Dicke model of 4 + 50 + 1 qubits with a direct dipole coupling

Qubits with Pauli matrices X, Y, Z form groups of N = 4, 50 and 1, and Σₛ sums over group s. They couple to an untruncated mode through q = a + a† and yₛ = ΣₛXᵢ/√Nₛ. In units of a's quantum,
H = a†a + 0.125Σ₁Zᵢ + 0.75Σ₂Zᵢ + 2Σ₃Zᵢ + 0.25qy₁ + 0.2qy₂ + 0.2qy₃ + 0.25y₁y₂.
Enclose the ground energy E over all spin sectors, and ⟨q²⟩.

Bounds are rounded outwards (lower ones down, upper ones up), and product states' energies are rounded up. Gaps come from the printed numbers.

With |A|² = A†A, a†a = |a − a†|²/4 + q²/4 − 1/2, so the commuting coordinates x = (q, y₁, y₂, y₃) have the potential xᵀKx/4, with K = [1, 0.5, 0.4, 0.4; 0.5, 0, 0.5, 0; 0.4, 0.5, 0, 0; 0.4, 0, 0, 0]. The qubits' splittings are Δ = 0.25, 1.5, 4. If each group were an oscillator (Holstein–Primakoff), the squared frequencies would be the eigenvalues of diag(1, 0.25, 1.5, 4)(K + diag(0, 0.25, 1.5, 4)), so z⁴ − 19.3125z³ + 54.416875z² − 31.39625z − 0.57 = 0 and z ≈ −0.0176, 0.816, 2.47, 16.0. A negative root means that ⟨X⟩ = 0 is unstable at large N, so there is no estimate. A product state with ⟨X⟩ = 0.637, −0.039, 0.055, and each mode in its best Gaussian state, gives E ≤ −40.0169. Ritz's method on 910 permutation-symmetric states about ⟨X⟩ = 0 gives E ≤ −40.1207, a gain of C ≈ 0.104.

From below, subtract |A|²/4 for one operator A on each mode and each qubit, as if the ground state were a Gaussian in x.
For a: A = (a − a†) + 0.953q + 0.406y₁ + 0.157y₂ + 0.081y₃. Its commutator leaves (0.953 − 1)/2 = −0.0235.
For a qubit of group 1: A = −icY + 0.609(X − y₁/√4) + (0.169q + 0.305y₁ + 0.113y₂ − 0.003y₃)/√4. Its own X has the weight 0.609 + (0.305 − 0.609)/4 = 0.533, so c = 0.25/0.533 ≈ 0.46904 makes the commutator supply 0.125Z. In the sum over the group, Σ(X − y/√N)² = N − y² and its cross terms cancel, so the group costs 4(c² + 0.609²)/4 ≤ 0.5909.
For a qubit of group 2: A = −icY + 1.227(X − y₂/√50) + (0.192q + 0.332y₁ + 1.21y₂ − 0.003y₃)/√50. Its own X has the weight 1.227 + (1.21 − 1.227)/50 = 1.22666, so c = 1.5/1.22666 ≈ 1.222833, and the cost is 50(c² + 1.227²)/4 ≤ 37.5107.
For the single qubit: A = −icY + 0.161q − 0.016y₁ − 0.005y₂ + 2.005y₃, with c = 4/2.005. Adding 2.008²(y₃² − 1)/4 = 0 makes its cost (c² + 2.008²)/4 ≤ 2.0031.
Let W's rows be the linear forms in x that end each A. What is left of K is
K + diag(0, 0.609², 1.227², 2.008²) − WᵀW = [0.000445, 0.000369, −0.000233, 0.001085; 0.000369, 0.00254, −0.000007, 0.001105; −0.000233, −0.000007, 0.003986, 0.001277; 0.001085, 0.001105, 0.001277, 0.00546].
That is positive semidefinite, with the nonzero pivots 4.5e-4, 0.0022, 0.0038, 0.0019, so E ≥ −0.0235 − 0.5909 − 37.5107 − 2.0031 = −40.1282.

With more digits, and with parts of W left out:
restriction | lower bound | gap/C | time
no x in the mode's A (adiabatic) | −40.546 | 4.1 | 20 ms
W diagonal | −40.764 | 6.2 | 20 ms
no q in the qubits' A | −40.190 | 0.67 | 20 ms
no y in the mode's A | −40.295 | 1.7 | 20 ms
no restriction | −40.1243 | 0.035 | 10 ms

Re-optimized squares give H + 0.05q² ≥ −40.0612 and H − 0.05q² ≥ −40.2035. Subtracting E ≤ −40.1207 and dividing shows 1.19 ≤ ⟨q²⟩ ≤ 1.656 in the ground state, where a's vacuum has 1.

With one thing changed, and C taken afresh in each row:
change | product state's ⟨X⟩ | its energy | oscillator estimate | E | gap/C
mode–qubit couplings × 0.25 | 0, 0, 0 | −40.00000 | −40.05139 | [−40.04610, −40.04573] | 0.0081
× 0.5 | 0, 0, 0 | −40.00000 | −40.06797 | [−40.05884, −40.05826] | 0.010
× 0.75 | 0, 0, 0 | −40.0000 | −40.1202 | [−40.0828, −40.0815] | 0.016
× 1.5 | 0.914, −0.002, 0.219 | −40.218 | unstable | [−40.342, −40.317] | 0.25
× 2 | 0.984, 0.151, 0.546 | −40.964 | unstable | [−41.107, −41.068] | 0.38
each N × 4 | 0.637, −0.039, 0.055 | −160.067 | unstable | [−160.183, −160.163] | 0.21
each N × 20 | 0.637, −0.039, 0.055 | −800.339 | unstable | [−800.455, −800.414] | 0.55